Weighted clusters for the transverse-field Ising antiferromagnet on a partly bond-decorated prismatic pentagonal lattice, J = (1, 1, 1, 1), h = 0.6

Spins 1/2 with Pauli matrices X, Y, Z sit on the infinite prismatic pentagonal lattice with an extra site on each bond of one kind. Its 2D cell has five sites (A, B1, B2, C1, C2), and B2(−1,0) is B2 shifted by (−1,0) cells. Each cell's seven bonds form four symmetry classes:
class 1, J₁ = 1: B1–B2, B1–B2(−1,0) (original bonds, making chains)
class 2, J₂ = 1: B1–C2(0,−1), B2–C1 (making dimers)
class 3, J₃ = 1: A–C1, A–C2 (making three-site paths)
class 4, J₄ = 1: A–A(1,0) (original bonds, making chains)
H = Σ J ZᵢZⱼ − h Σ Xᵢ counts each bond once, with h = 0.6. Bound the ground-state energy per site, e.

Bounds are rounded outwards (lower ones down, upper ones up), and a tiny safety margin can shift even round values. Unless stated otherwise, gaps and percentages come from the printed numbers.

Let z₁, z₂, z₃, z₄ be the means of ⟨ZZ⟩ over each class and x(A), x(B), x(C) those of ⟨X⟩ over each letter's sites. Then e = 0.4 z₁ + 0.4 z₂ + 0.4 z₃ + 0.2 z₄ − 0.12 x(A) − 0.24 x(B) − 0.24 x(C). A site's X term anticommutes with its half of its bonds, of norm 2 at an A site, 1.5 at a B site and 1 at a C site. Their squares add, so e ≥ −(1/5)√(0.6² + 2²) − (2/5)√(0.6² + 1.5²) − (2/5)√(0.6² + 1²) ≥ −1.5304.

Any state bounds e from above. These repeat a unit along the given cell vectors, perhaps with commuting or disjoint gates on top, so that interval arithmetic can evaluate them on the infinite lattice.
optimized unit | repeated by | e ≤
20 unentangled spins | (2,0) (1,−2) | −1.1811
ten spins with 14 commuting gates exp(−iθSᶻSᶻ), one a bond, in local axes | (2,0) (1,−1) | −1.1864
one 11-site and one 9-site cluster | (2,0) (0,2) | −1.1911
one 11-site and one 9-site cluster joined by five 4-site gates | (2,0) (0,2) | −1.1943

For Anderson's cluster bound, spread one cell's total couplings, 2 for z₁, 2 for z₂, 2 for z₃, 1 for z₄, −0.6 for x(A), −1.2 for x(B) and −1.2 for x(C), over the matching terms in a cluster, to make an operator W. Averaged over its symmetry copies, ⟨W⟩ = 5e in the ground state, so e ≥ λ/5 for its lowest eigenvalue λ. The weights can be tuned, and other terms added with weights that cancel over equivalent places, since neither changes that average. These are four of 28 clusters tried with tuned weights, each the best trade-off of bound and simplicity in its size range, except III, picked as a weaker contrast:
I, B1 with two of its three neighbours and six further sites: B1, B2, B2(−1,0), C1, C1(−1,0), B1(1,0), B1(−1,0), A, A(−1,0)
II, B1 with its three neighbours and seven further sites: B1, C2(0,−1), A(0,−1), B2, B2(−1,0), B1(1,0), B1(−1,0), C2(1,−1), C2(−1,−1), A(1,−1), A(−1,−1)
III, A with its four neighbours and six further sites: A, C1, C2, A(1,0), A(−1,0), B2, B1(0,1), B1, B1(1,0), B2(0,1), B2(−1,1)
IV, B1 with its three neighbours and nine further sites: B1, C2(0,−1), A(0,−1), B2, B2(−1,0), C1, C1(−1,0), B1(1,0), B1(−1,0), C2(1,−1), C2(−1,−1), A(1,−1), A(−1,−1)

The table has certified lower bounds on e, with the number of free weights in brackets. The gap is from a row's best bound to the best trial state's energy, relative to that energy's magnitude, 1.1943.
cluster | sites | bonds by class | equal weights | tuned weights | added pair terms | added three-site terms | gap | seconds
I | 9 | 4+2+2+1 | −1.3253 | −1.2317 (3) | −1.2153 (14) | −1.2150 (53) | 1.7% | 2
II | 11 | 4+3+3+2 | −1.2816 | −1.2247 (7) | −1.2077 (34) | not run | 1.1% | 4
III | 11 | 4+2+2+2 | −1.4874 | −1.4693 (2) | −1.2246 (5) | −1.2243 (12) | 2.5% | 2
IV | 13 | 4+5+3+2 | −1.3368 | −1.2230 (9) | −1.2063 (59) | not run | 1.0% | 33
On IV, tuned weights close 80% of the gap from −1.3368 and added pair terms 12%. The 9 sites of I beat the 11 of III by 0.0093.

Number the sites of II from 1 to 11. Each row's terms share its weight evenly.
for | terms | equal weight | mean in a ground state of that W | tuned weight
z₁ | 1–4, 1–5 | 1 | −0.878 | 1.09
z₁ | 4–6, 5–7 | 1 | −0.932 | 0.91
z₂ | 1–2 | 2/3 | −0.047 | 1.04
z₂ | 6–8, 7–9 | 4/3 | −0.930 | 0.96
z₃ | 2–3 | 2/3 | −0.087 | 1.02
z₃ | 8–10, 9–11 | 4/3 | −0.936 | 0.98
z₄ | 3–10, 3–11 | 1 | −0.930 | 1
x(A) | 3 | −0.2 | 0.286 | −0.34
x(A) | 10, 11 | −0.4 | 0.192 | −0.26
x(B) | 1 | −0.24 | 0.376 | −0.51
x(B) | 4, 5 | −0.48 | 0.275 | −0.42
x(B) | 6, 7 | −0.48 | 0.224 | −0.27
x(C) | 2 | −0.4 | 0.965 | −0.62
x(C) | 8, 9 | −0.8 | 0.301 | −0.58
Equal weights let z₂ be −0.930 on 6–8 but −0.047 on the equivalent 1–2. Tuning gives these two terms the weights 0.48 and 1.0, and both means become −0.618 in a mixture of the tuned W's lowest states. With these rounded weights, interval Cholesky factorization proves W ≥ −6.1238, so e ≥ −1.2248. The table's −1.2247 comes from a separate certificate, with the weights tuned to seven decimals.

That optimum still tells apart operators that the lattice makes equivalent. Added terms equalize the sets (a), (b) and (c) in turn, each the best of up to four tried, using three of the 27 further free weights.
set | added terms | mean just before its turn | weight
(a) | Z₁Z₆, Z₁Z₇ | 0.365 | −0.73
(a) | Z₄Z₅ | 0.679 | 0.73
(b) | Z₃Z₄, Z₃Z₅ | −0.188 | −0.18
(b) | Z₄Z₁₀, Z₅Z₁₁ | −0.066 | 0.18
(c) | Y₁Y₂ | 0.091 | −0.07
(c) | Y₆Y₈, Y₇Y₉ | 0.169 | 0.07
The 14 earlier weights are now 1.97, 0.03, 1.29, 0.71, 1.29, 0.71, 1, −0.37, −0.23, −0.96, 0, −0.24, −0.78, −0.42. With this rounding, W ≥ −6.0448, so e ≥ −1.2090, a gain of 0.0158. With unrounded weights, the three steps bring 77.6%, 18.8% and 3.6% of the gain. The table's −1.2077 comes from a separate certificate, with all 34 free weights tuned to seven decimals.

The best lower bound is the table's entry for IV with added pair terms, whose certificate isn't printed. So −1.2063 ≤ e ≤ −1.1943, which is 0.0132 to 0.0252 below the unentangled state's −1.1811. Diagonalizing 15 sites with periods (2,−1) (1,1) gives an uncertified −1.1189, which the upper bound rules out for the infinite lattice.
uncertified mean | optimum of cluster IV | best trial state | difference × coefficient in e
z₁ | −0.8692 | −0.8895 | −0.0081
z₂ | −0.5766 | −0.5386 | 0.0152
z₃ | −0.5515 | −0.5113 | 0.0161
z₄ | −0.6548 | −0.7922 | −0.0275
x(A) | 0.4755 | 0.3336 | 0.0170
x(B) | 0.3167 | 0.2976 | 0.0046
x(C) | 0.5970 | 0.6194 | −0.0054
The last column adds up to 0.0119, which differs from cluster IV's gap of 0.0120 owing to rounding.

Retuning cluster II, without added terms, at other values of h gives these bounds, beside some of its uncertified means:
h | e ≥ | x(A) | x(B) | x(C)
0 | −1.0001 | −0.01 | 0.01 | −0.02
0.2 | −1.0605 | 0.22 | 0.34 | 0.39
0.4 | −1.1354 | 0.28 | 0.42 | 0.47
0.8 | −1.3287 | 0.44 | 0.57 | 0.61
1 | −1.4474 | 0.52 | 0.64 | 0.68
1.4 | −1.7265 | 0.68 | 0.77 | 0.79
Used as a trial state at another h, the original ground state has energy e + (−0.2 x(A) − 0.4 x(B) − 0.4 x(C))(h − 0.6), which can't be below that row's bound. Since e ≤ −1.1943, h = 1 gives 0.2 x(A) + 0.4 x(B) + 0.4 x(C) ≤ (−1.4474 + 1.1943)/(−0.4) ≤ 0.633 and h = 0.2 gives 0.2 x(A) + 0.4 x(B) + 0.4 x(C) ≥ (−1.0605 + 1.1943)/0.4 ≥ 0.334.